Cutting a C₂₁H₁₅ radical with four hexagons into fragments: lower bounds in the Hubbard model

The molecule is C₂₁H₁₅, with the SMILES [CH2]C=C1C=C(C=C)C=C2C1=CC1=CC=CC3=CC=CC2=C31. Its 21 carbons, numbered in that order, have one π orbital each, and the 24 bonds are 1–2–…–7, 8–9–…–21, 3–10, 5–8, 9–20, 12–21 and 16–21. The Hamiltonian is H = −t Σ hᵢⱼ + U Σ nᵢ↑nᵢ↓, where hᵢⱼ = Σσ (c†ᵢσ cⱼσ + h.c.) hops along a bond. Here t = 1 and U = 8, so energies are in units of t.

We bound E₀, the lowest energy of this finite lattice model with 21 π electrons, using interacting pieces of at most six atoms.

Bounds are rounded outwards (lower ones down, upper ones up). Gaps and percentages come from the printed numbers.

From above, the best determinant found gives −5.868 and a matrix-product state of bond dimension 300 gives E₀ ≤ −7.556, with a hopping energy of −14.4. For a lower bound, put xᵢ = nᵢ − 1 and qᵢ = xᵢ²/2. Since Σxᵢ = 0, the on-site terms equal 8Σqᵢ. If H is cut into pieces, E₀ is at least the sum of their lowest eigenvalues, each taken over all electron numbers N and spins S (Anderson's bound).

Start with the bonds. Each term is shared equally among those of the 24 pieces that contain it. Like pieces share a row.

piece | how many | N, S | energy ≥
−h₁₂ + 8q₁ + 4q₂ | 2 | 2, 0 | −0.6056
−h₂₃ + 4q₂ + (8/3)q₃ | 12 | 2, 0 | −0.9368
−h₃,₁₀ + (8/3)(q₃ + q₁₀) | 6 | 2, 0 | −1.0704
−h₁₃,₁₄ + 4(q₁₃ + q₁₄) | 4 | 2, 0 | −0.8285

So E₀ ≥ −2×0.6056 − 12×0.9368 − 6×1.0704 − 4×0.8285 = −22.1892. The pieces' ground states disagree: ⟨q₂⟩ is 0.042 in {1, 2} but 0.090 in {2, 3} (the trial state has 0.037). Moving a little of a term to the piece where it contributes the higher energy raises the sum.

The next table tunes the shares, then adds a free-electron piece that spans the whole graph (its minimum is −Σ|one-electron levels|), and then lets overlapping pieces trade terms Sᵢ·Sⱼ, xᵢxⱼ and longer hops that cancel in the sum. A piece that lies inside a larger one is dropped. A linking piece is a bond that those rings miss, with its neighbours if that makes at most six.

pieces | how many | atoms in each | equal | tuned | free piece | trades | gap/hopping energy | seconds
bonds | 24 | 2 | −22.19 | −21.79 | −19.48 | −19.48 | 83% | 4.5
stars (an atom and its neighbours) | 19 | 3–4 | −12.28 | −9.60 | −9.60 | −9.44 | 13% | 7.9
connected triples | 35 | 3 | −13.86 | −11.56 | −11.56 | −11.50 | 27% | 13
hexagons with linking pieces | 6 | 5–6 | −10.15 | −9.72 | −9.72 | −9.64 | 14% | 18
connected sets of four | 60 | 4 | −13.38 | −9.35 | −9.35 | −8.97 | 9.8% | 160
bonds with all their neighbours | 22 | 4–6 | −11.70 | −8.78 | −8.78 | −8.50 | 6.6% | 83

For the bonds with all their neighbours, the three steps remove 70%, 0% and 7% of the equal shares' gap. The stars end above the hexagons with linking pieces, although the latter have up to six atoms.

Here is a whole certificate on the stars, with the shares from the column “tuned” rounded. A piece's slack is its mean in the trial state less its bound.

piece | copies | N, S | energy ≥ | slack
−h₁₂ − 0.6h₂₃ + 8q₁ + 7.5q₂ − 0.1q₃ | 1 | 3, 1/2 | −0.644 | 0.023
−0.4h₂₃ − 0.6h₃₄ − 0.5h₃,₁₀ + 0.5q₂ + 7.1q₃ + 1.7q₄ − 0.1q₁₀ | 1 | 4, 1 | −0.568 | 0.147
−0.4h₃₄ − 0.3h₄₅ + 0.6q₃ + 5q₄ − 0.1q₅ | 1 | 2, 0 or 4, 0 | −0.323 | 0.097
−0.5(h₃,₁₀ + h₉,₁₀) − 0.7h₁₀,₁₁ + 0.4q₃ − 0.1q₉ + 7.8q₁₀ + 2q₁₁ | 1 | 4, 1 | −0.655 | 0.165
−0.7(h₄₅ + h₅₈) − 0.4h₅₆ + 1.3q₄ + 7.9q₅ − 0.1q₆ + 1.7q₈ | 1 | 3, 1/2 or 5, 1/2 | −0.726 | 0.187
−0.6h₅₆ − h₆₇ − 0.1q₅ + 8.1q₆ + 8q₇ | 1 | 3, 1/2 | −0.617 | 0.019
−0.3(h₅₈ + h₈₉) + 0.3q₅ + 4.3q₈ + 0.1q₉ | 1 | 3, 1/2 | −0.256 | 0.066
−0.7h₈₉ − 0.5(h₉,₁₀ + h₉,₂₀) + 2q₈ + 8.1q₉ − 0.1q₁₀ + 0.3q₂₀ | 1 | 3, 1/2 or 5, 1/2 | −0.644 | 0.172
−0.5(h₉,₂₀ + h₂₀,₂₁) − 0.6h₁₉,₂₀ − 0.1q₉ + 1.4q₁₉ + 7.4q₂₀ + 0.5q₂₁ | 1 | 4, 1 | −0.626 | 0.166
−0.3(h₁₀,₁₁ + h₁₁,₁₂) + 0.4q₁₀ + 4.1q₁₁ − 0.1q₁₂ | 1 | 2, 0 or 4, 0 | −0.277 | 0.085
−0.7h₁₁,₁₂ − 0.6h₁₂,₁₃ − 0.5h₁₂,₂₁ + 1.9q₁₁ + 8q₁₂ + 1.2q₁₃ − 0.1q₂₁ | 1 | 4, 1 | −0.677 | 0.159
−0.4(h₁₂,₁₃ + h₁₃,₁₄) − 0.1q₁₂ + 5.7q₁₃ + 0.8q₁₄ | 1 | 3, 1/2 | −0.335 | 0.081
−0.5(h₁₂,₂₁ + h₁₆,₂₁ + h₂₀,₂₁) + 0.2q₁₂ + 0.4(q₁₆ + q₂₀) + 7.7q₂₁ | 1 | 4, 1 | −0.575 | 0.172
−0.6h₁₃,₁₄ − 0.5h₁₄,₁₅ + 1.1q₁₃ + 6.4q₁₄ + 0.7q₁₅ | 1 | 3, 1/2 | −0.495 | 0.094
−0.5h₁₄,₁₅ − 0.4h₁₅,₁₆ + 0.8q₁₄ + 6q₁₅ − 0.1q₁₆ | 1 | 2, 0 or 4, 0 | −0.411 | 0.102
−0.6(h₁₅,₁₆ + h₁₆,₁₇) − 0.5h₁₆,₂₁ + 1.3(q₁₅ + q₁₇) + 7.8q₁₆ − 0.1q₂₁ | 1 | 4, 1 | −0.636 | 0.151
−0.4(h₁₆,₁₇ + h₁₇,₁₈) − 0.1q₁₆ + 5.7q₁₇ + 0.8q₁₈ | 1 | 3, 1/2 | −0.335 | 0.078
−0.6h₁₇,₁₈ − 0.5h₁₈,₁₉ + q₁₇ + 6.3q₁₈ + 0.6q₁₉ | 1 | 3, 1/2 | −0.510 | 0.097
−0.5h₁₈,₁₉ − 0.4h₁₉,₂₀ + 0.9q₁₈ + 6q₁₉ − 0.1q₂₀ | 1 | 2, 0 or 4, 0 | −0.404 | 0.097

So E₀ ≥ −0.644 − 0.568 − 0.323 − 0.655 − 0.726 − 0.617 − 0.256 − 0.644 − 0.626 − 0.277 − 0.677 − 0.335 − 0.575 − 0.495 − 0.411 − 0.636 − 0.335 − 0.510 − 0.404 = −9.714. The slacks add up to 2.158, which is this certificate's gap, and 9% of that lies in the piece on {4, 5, 6, 8}. The best entry in the table of all the cuts gives −8.50 ≤ E₀ ≤ −7.556.